Ground-state conditions on ⟨ZZ⟩ for the spin-1/2 XXZ model in a field on a six-coordinated cubic net, J = (1, 1), Δ = −0.25, h = 1.2

Spins 1/2 with Pauli matrices X, Y, Z sit on an infinite six-coordinated cubic net. Its 3D cell has six sites (A1 to A6), and A6(−1,0,−1) is A6 shifted by (−1,0,−1) cells. Each cell's 18 bonds form two symmetry classes:
class 1, J₁ = 1: A1–A6, A1–A6(−1,0,−1), A2–A5, A2–A5(0,−1,−1), A3–A4, A3–A4(−1,−1,0) (making chains)
class 2, J₂ = 1: A1–A2, A1–A3, A1–A4, A1–A5(0,0,−1), A2–A3, A2–A4(0,−1,0), A2–A6, A3–A5, A3–A6(−1,0,0), A4–A5(0,0,−1), A4–A6(0,1,0), A5–A6(−1,0,0) (making a connected net)
H = Σ J (XᵢXⱼ + YᵢYⱼ + Δ ZᵢZⱼ) − h Σ Zᵢ counts each bond once, with Δ = −0.25 and h = 1.2. Bound z₂, the mean of ⟨ZZ⟩ over the class-2 bonds, from both sides, for every periodic state that has the least energy per site, e.

Bounds and ranges are rounded outwards (lower ends down, upper ends up), and a tiny safety margin can shift even round values. Widths and percentages come from the printed numbers.

Let t₁, t₂ be the means of ⟨XX + YY⟩ over each class, z₁, z₂ those of ⟨ZZ⟩ over each class and m that of ⟨Z⟩ over the sites. Then e = t₁ + 2t₂ − 0.25 z₁ − 0.5 z₂ − 1.2 m. Averaged over spin rotations about z, a bond has ⟨XX⟩ = ⟨YY⟩ = t/2. A ground state is stationary, ⟨[H, O]⟩ = 0 for any local O. It is also stable, ⟨P†[H, P]⟩ ≥ 0, as no local operator P can lower its energy (Bratteli–Kishimoto–Robinson). Both conditions are linear in the state, so they survive averaging over symmetries.

Call A1 site 0 and its neighbours A6, A6(−1,0,−1), A2, A3, A4, A5(0,0,−1) sites 1 to 6. Then
  [H, X₀]/2i = −1.2 Y₀ − 0.25 Y₀Z₁ − 0.25 Y₀Z₂ − 0.25 Y₀Z₃ − 0.25 Y₀Z₄ − 0.25 Y₀Z₅ − 0.25 Y₀Z₆ − Z₀Y₁ − Z₀Y₂ − Z₀Y₃ − Z₀Y₄ − Z₀Y₅ − Z₀Y₆
  [H, Y₀]/2i = 1.2 X₀ + 0.25 X₀Z₁ + 0.25 X₀Z₂ + 0.25 X₀Z₃ + 0.25 X₀Z₄ + 0.25 X₀Z₅ + 0.25 X₀Z₆ + Z₀X₁ + Z₀X₂ + Z₀X₃ + Z₀X₄ + Z₀X₅ + Z₀X₆
For P = aX₀ + ibY₀, stability reads a²(1.2 m + 0.5 z₁ + z₂ − t₁ − 2t₂) + 2ab(−1.2 − 1.5 m) + b²(1.2 m + 0.5 z₁ + z₂ − t₁ − 2t₂) ≥ 0 for all real a and b. In particular a = ±b gives −0.6 m + z₁ + 2z₂ − 2t₁ − 4t₂ − 2.4 ≥ 0 and 5.4 m + z₁ + 2z₂ − 2t₁ − 4t₂ + 2.4 ≥ 0.

Any state bounds e from above. These repeat a unit along the given cell vectors, perhaps with commuting or disjoint gates on top, so that interval arithmetic can evaluate them on the infinite lattice.
optimized unit | repeated by | e ≤
24 unentangled spins | (1,2,2) (1,2,0) (1,0,0) | −1.9596
six spins with 18 commuting gates exp(−iθSᶻSᶻ), one a bond, in local axes | (1,0,0) (0,1,0) (0,0,1) | −1.95 + 10⁻⁶
one 15-site and one 9-site cluster | (1,2,2) (1,2,0) (1,0,0) | −1.9623
one 15-site and one 9-site cluster joined by five 4-site gates | (1,2,2) (1,2,0) (1,0,0) | −1.9635

The matrix ⟨P†Q⟩ over any list of operators is positive semidefinite in every state. A ground state averaged over symmetries keeps its energy, so entries can be equated under translations and 12 point operations, and many vanish or coincide by spin symmetries and time reversal. Optimizing over the remaining entries, or moments, is a semidefinite program, whose dual certificate is verified in interval arithmetic. The list is centred on A1, with 1 included, and reach is the sum of an operator's sites' distances from the centre, in bonds. This positivity uses X, Y, Z to reach 1 (21); H's own bond strings to reach 2 (33); other Pauli strings on bonds to reach 1 (36); products of spins two steps apart to reach 2 (234). Stability uses X, Y, Z to reach 1 (21); bond strings to reach 1 (54). The equations come from those short products O of two listed operators whose commutator needs no new moment. Each row minimizes and maximizes z₂, and also e where no trial energy is assumed.
row | constraints | moments | equations | z₂ | width, of the possible 2 | e | seconds for z₂
1 | positivity, and e at most the unentangled state's | 1410 | 0 | −0.045 to 0.923 | 48% | ≥ −2.0192 | 2
2 | positivity, and e at most the best trial state's | 1410 | 0 | −0.035 to 0.892 | 46% | ≥ −2.0192 | 2
3 | positivity and stationarity, with no trial state | 1410 | 20 | −0.334 to 1.000 | 67% | −2.0188 to 3.4756 | 1
4 | row 3, and stability for P on one site | 1410 | 20 | −0.334 to 1.000 | 67% | −2.0188 to 0.4801 | 2
5 | row 3, and stability for sums of one-site operators | 1410 | 20 | −0.334 to 1.000 | 67% | −2.0188 to −0.5286 | 2
6 | row 5, with bond strings in those sums | 1410 | 20 | −0.224 to 1.000 | 61% | −2.0188 to −1.5868 | 2
7 | row 6 without stationarity | 1410 | 0 | −0.226 to 1.000 | 61% | −2.0192 to −1.5863 | 2
8 | row 6, and e at most the best trial state's | 1410 | 20 | −0.032 to 0.891 | 46% | ≥ −2.0188 | 4
9 | row 8 with longer lists | 3494 | 20 | 0.017 to 0.889 | 44% | ≥ −2.0122 | 25

Row 9 takes X, Y, Z to reach 2 (69); H's own bond strings to reach 4 (129); other Pauli strings on bonds to reach 2 (66) for positivity. The trial energy alone (row 2) leaves a window of 0.927, stability and stationarity alone (row 6) leave 1.224, and together (row 8) they leave 0.923. With no wavefunction at all, the conditions prove e ≤ −1.5868, which is weaker than even the unentangled state.

The rows' certificates aren't printed. Row 9 gives the best lower bound on e, and a trial state the best upper one. So −2.0122 ≤ e ≤ −1.9635, which is 0.0039 to 0.0526 below the unentangled state's −1.9596.
The result is 0.017 ≤ z₂ ≤ 0.889, from row 9. The unentangled state has 0.818, and the best trial state has 0.747. Row 8 also bounds other symmetry-averaged means:
mean | proved range
t₁ | −0.879 to −0.068
t₂ | −0.487 to −0.045
z₁ | −0.184 to 0.888
XX on A1–A5 (2 steps apart) | 0.014 to 0.367
XX on A1–A6(−1,0,0) (2 steps apart) | −0.300 to 0.375
XX on A1–A6(0,0,−1) (3 steps apart) | −0.461 to 0.552

At other fields, row 6 needs no trial state to give:
h | z₂ | e | width of e's range, relative to its lower end
0.45 | −0.334 to 1.000 | −1.7282 to −0.6644 | 62%
0.7 | −0.334 to 1.000 | −1.7899 to −0.8838 | 51%
0.95 | −0.313 to 1.000 | −1.8837 to −1.2242 | 35%
1.45 | 0.143 to 1.000 | −2.2001 to −2.0162 | 8.4%
1.7 | 0.999 to 1.000 | −2.4501 to −2.4499 | 0.0082%
2.2 | 0.999 to 1.000 | −2.9501 to −2.9499 | 0.0068%